Pairing of 6 active neutrons in the sd and f7/2 orbits above ¹⁶O: quasi-spin bounds

Above a frozen core, the model keeps four levels (d5/2, s1/2, d3/2, f7/2) at ε = 0, 0.9, 5.1, 10 MeV, with room for Ω = 3, 1, 2, 4 time-reversed pairs. All 6 neutrons are paired (seniority 0). With p_j pairs in level j, and S₊ = Σ S_j₊ creating a pair in any state,
H = 1.8 p₂ + 10.2 p₃ + 20 p₄ − G S₊S₋, G = 2.5 MeV.
Bound the lowest energy E in this sector.

Bounds are rounded outwards (lower ones down, upper ones up), and the terms that go into them to the safe side. Gaps come from the printed numbers, unless stated otherwise.

The levels are quasi-spins 3/2, 1/2, 1, 2, with S_j₊S_j₋ = p_j(Ω_j − p_j + 1). The Fermi sea p = (3, 0, 0, 0) gives E ≤ 0 − 2.5·(3·1) = −7.5. The total quasi-spin is ≤ 5, so its Casimir gives S₊S₋ ≤ 3·8 = 24 and E ≥ 0 − 2.5·24 = −60. The state φ that attains 24 fills each level to 3/10, and has energy (3/10)·102.2 − 60 ≤ −29.34.

Pair vibrations (RPA). Close the lowest two levels, with four pairs and energy 1.8. Let b = S_j₋/√Ω_j above and S_j₊/√Ω_j below. Then b†b is at most the number of excitations and [b, b†] ≤ 1, so Bogoliubov's sum of squares for true bosons, if stable, still bounds H from below. Give the bosons the coupling 0.6, and bound the other 1.9 of G by the Casimir. The modes solve
3/z + 1/(z − 1.8) + 2/(10.2 − z) + 4/(20 − z) = 1/0.6.
At z = 4.405 the left side is at most 0.68105 + 0.38388 + 0.34513 + 0.25650 < 1/0.6, so this chemical potential is stable, and the roots below that are ≤ 1.115 and 4.405. Their shifts from the closed levels give the zero-point energy, and the missing pair counts at the chemical potential, so E ≥ 1.8 − 4.405 − (1.115 − 0) − (4.405 − 1.8) − 1.9·24 ≥ −51.93.

Schur complement. The state φ draws 3 of 10 places without replacement, so its energy variance is (3·7/9)·[1811.32/10 − (102.2/10)²] ≤ 178.929. Orthogonal to φ the quasi-spin is ≤ 4, so S₊S₋ ≤ 2·7 and H ≥ 0 − 2.5·14 = −35. The lower root of (−29.34 − E)(−35 − E) = 178.929 gives E ≥ −45.85.

Two-level pieces. Write H as a sum of three pieces, each with one step of the spectrum and a share of G, so that E is at least the sum of their minima. With q pairs above level k, a piece is tridiagonal in q, for two quasi-spins that Perron–Frobenius makes maximal.
k | piece | quasi-spins | q | lowest ≥
1 | 1.8 q − 0.25 S₊S₋ | 3/2, 7/2 | 0 to 3 | −2.934
2 | 8.4 q − 1.175 S₊S₋ | 2, 3 | 0 to 3 | −16.598
3 | 9.8 q − 1.075 S₊S₋ | 3, 2 | 0 to 3 | −18.338
Piece 1 has diagonal (−0.75, −0.95, −0.15, 1.65) and off-diagonal −0.25·(√21, √48, √45). Shifted by 2.934, its pivots are 2.18, 1.38, 0.615, 0.0098 > 0.
Piece 2 has diagonal (−7.05, −5.7, 0.35, 11.1) and off-diagonal −1.175·(6, √60, √48). Shifted by 16.598, its pivots are 9.55, 5.69, 2.40, 0.038 > 0.
Piece 3 has diagonal (−12.9, −5.25, 6.7, 22.95) and off-diagonal −1.075·(√48, √60, 6). Shifted by 18.338, its pivots are 5.44, 2.89, 1.03, 0.72 > 0.
Summing all three, E ≥ −37.87.

Barta. No off-diagonal element of H is positive, so E is at least the least local energy Hψ/ψ of any ψ > 0. With the amplitude Π x_j^p_j on each placement of the 3 pairs, Hψ/ψ = Σ 2ε_j p_j − G[3 + (Σ p_j/x_j)(Σ (Ω_j − p_j) x_j)]. For x = 1, 0.905, 0.628, 0.468, the five lowest of the 15 fillings p and the highest are
(3, 0, 0, 0): 0 − 2.5·(3 + 3·4.033) ≥ −37.75
(2, 1, 0, 0): 1.8 − 2.5·(3 + 3.105·4.128) ≥ −37.75
(0, 0, 2, 1): 40.4 − 2.5·(3 + 5.3215·5.309) ≥ −37.73
(0, 0, 0, 3): 60 − 2.5·(3 + 6.4103·5.629) ≥ −37.71
(0, 1, 2, 0): 22.2 − 2.5·(3 + 4.2897·4.872) ≥ −37.55
(1, 0, 0, 2): 40 − 2.5·(3 + 5.2736·5.097) ≥ −34.70
So E ≥ −37.75.

The projected BCS state (S₁₊ + 0.92 S₂₊ + 0.63 S₃₊ + 0.45 S₄₊)³|0⟩/3! has a squared norm of about 16.8, the t³ coefficient of (1 + t)³ (1 + 0.8464 t) (1 + 0.3969 t)² (1 + 0.2025 t)⁴. It has ⟨p⟩ ≈ 1.48, 0.446, 0.508, 0.564 and, from unrounded values, Σ 2ε_j⟨p_j⟩ ≤ 17.2535 and ⟨S₊S₋⟩ ≥ 21.41716, so E ≤ 17.2535 − 2.5·21.41716 ≤ −36.289. Barta's least and greatest local energies Hψ/ψ for a converged ψ > 0 (15 components, 20 ms) give −36.303 ≤ E ≤ −36.302, with ⟨p⟩ ≈ 1.49, 0.447, 0.511, 0.556. That upper bound is a gain of 28.802 MeV on the sea, of which this projected state misses 0.045%.

The column G = 2.5 gives the gap from each lower bound above to −36.302, as a share of that gain. The other two use their own gains, and retuned, unrounded bounds.
method | G = 0.625 | G = 2.5 | G = 10 | time
Casimir | 558% | 82% | 16% | <1 ms
bosons | 153% | 54% | 11% | 80 ms
Schur | 540% | 33% | 0.39% | 1 ms
two-level pieces | 70% | 5.4% | 0.24% | 20 ms
Barta | 38% | 5.0% | 0.25% | 20 ms